Five electrons with spin and two valleys in a two-dimensional parabolic dot

N = 5 electrons with spin and two valleys have H = Σ½(pᵢ² + rᵢ²) + ΣV(rᵢⱼ) on ℝ², in oscillator units, with V = 2/r for each of ten pair distances r. E is the ground-state energy.

Bounds are rounded outwards (lower ones down, upper ones up), and the constants in the tangent bound in the safe direction. Gaps come from the printed numbers.

Filling shells gives 4 × 1 + 1 × 2 = 6 for V = 0, of which 5 is internal. Keeping fractions x of the internal kinetic energy and y of the trap leaves 5√(xy).

Tangent: convexity in r² gives 1/r ≥ 3/(2 × 2.35) − r²/(2 × 2.35³). Over 10 pairs that uses 5 × 2/2.35³ ≤ 0.77055 of the trap, so E ≥ 1 + 5√0.22945 + 30/2.35, at least 16.16.

Pairs: give them 0.9 of the kinetic energy and 0.98 of the trap, as 1.8p²/5 + 0.98r²/10 + 2/r each. Its levels are certified to be at least 1.7031 if even and 1.7860 if odd, and the Young diagram [4,1] allows the most even pairs, (10 + 5)/2 = 7.5. So E ≥ 1 + 5√(0.1 × 0.02) + 7.5 × 1.7031 + 2.5 × 1.7860 ≥ 18.46. Giving them everything, as Hall and Post do, yields 18.56, which is better.

Onsager: centre a countercharge 5 on the centre of mass, ρ = 0, with surface density ∝ √(3.2² − ρ²). In the plane its potential is at least 3.75π(1 − ρ²/20.48)/3.2, and its self-energy is 7.5π/3.2. Spreading each electron on a sphere of radius 3.2/√15 costs at most √15/3.2. As field energy is positive, ΣV + 0.71905 × ½Σρᵢ² ≥ 2 × (11.045 − 6.052) up to rounding, so E ≥ 1 + 5√0.28095 + 9.986, at least 13.63.

From above, average the C(8, 1) determinants of least quanta at internal frequency Ω. By relative quanta q, with 1/r in units of √(πΩ/2):
q | pairs | ⟨1/r⟩ | product
0 | 15/2 | 1 | 7.500
1 | 5/2 | 1/2 | 1.250
The sum is 8.750, so the energy is 1 + 2.5(Ω + 1/Ω) + 21.933√Ω, and Ω = 0.34 gives E ≤ 22.00.

Relative to the shift 22.00 − 6, the gaps are 37% for the tangent, 22% for pairs and 52% for Onsager, so 18.56 ≤ E ≤ 22.00.

For other N:
N | free | tangent point | tangent bound | radius | Onsager | Ω | upper
2 | 2 | 1.85 | 3.22 | 3.3 | 2.31 | 0.46 | 4.02
4 | 4 | 2.15 | 10.69 | 3 | 8.49 | 0.32 | 14.68
6 | 8 | 2.5 | 22.37 | 3.35 | 19.67 | 0.34 | 30.26
10 | 16 | 2.9 | 53.91 | 3.85 | 52.24 | 0.3 | 72.75